Bound states of a waveguide junction with three leads

· ↑ · ·
← A B ·
· C D E
· · · ↓

The lettered columns are 3, 3 and 5 wide, and the rows, from the top, 5 and 5 high. Each arrow continues its row or column to infinity. With hard walls, bound the eigenvalues λₙ of −∇² below the continuum.

Bounds are rounded outwards (lower ones down, upper ones up). Gaps and binding energies come from the printed numbers.

The leads are 3 and 5 wide, so the continuum's edge is π²/25 = 0.3947842. Cutting off the leads and separating these pieces, with Neumann conditions on all sides that aren't entirely wall, can only lower any level that lies below the edge:

piece | size | hard on | levels/π²
AB | 6×5 | right | (1/12)² + 0 = 1/144; too high: (1/12)² + (1/5)² = 169/3600
CDE | 11×5 | left, right | (1/11)² + 0 = 1/121; (2/11)² + 0 = 4/121; too high: (1/11)² + (1/5)² = 146/3025

With three values below 1/25, at most three levels lie there. Hard walls around ABCD (6×10, with 17/450) prove at least one.

Cut each lead off. A hard wall at the cut raises the levels. A Robin wall with the coefficient κ = √(t − ε), where t is that lead's threshold, can only lower any level that lies below the energy ε. With ε at the edge, finite elements (Lehmann–Goerisch from below, Ritz from above) bracket the count:

lead kept, in widths | Robin levels ≥ | hard levels ≤ | count | time
0 | 0.2294, 0.3294, 0.4982 | 0.3195, 0.5410 | 1 to 2 | 0.2 s
1/2 | 0.2682, 0.3610, 0.4614 | 0.2812, 0.4128 | 1 to 2 | 0.3 s
3/2 | 0.2738, 0.3710, 0.4190 | 0.2743, 0.3796, 0.4718 | 2 | 0.4 s

Putting ε at each level gives the lower bounds below, and trial tails that decay at the rate κ give the upper ones. Binding is the edge minus the upper bound.

n | widest lead's κ | lower | upper | binding/edge | gap/binding
1 | 0.3474 | 0.274045 | 0.274052 | 30.6% | 0.0058%
2 | 0.1426 | 0.374430 | 0.374441 | 5.15% | 0.054%

So exactly two levels lie below the edge. The maps give the trial probabilities in percent (uncertified), with the sign of ψ, or ± where both signs matter.

n = 1, with 7% in the leads:
29 16  ·
15 25  8

n = 2, with 41% in the leads:
−13  −3   ·
 ±1  +8 +34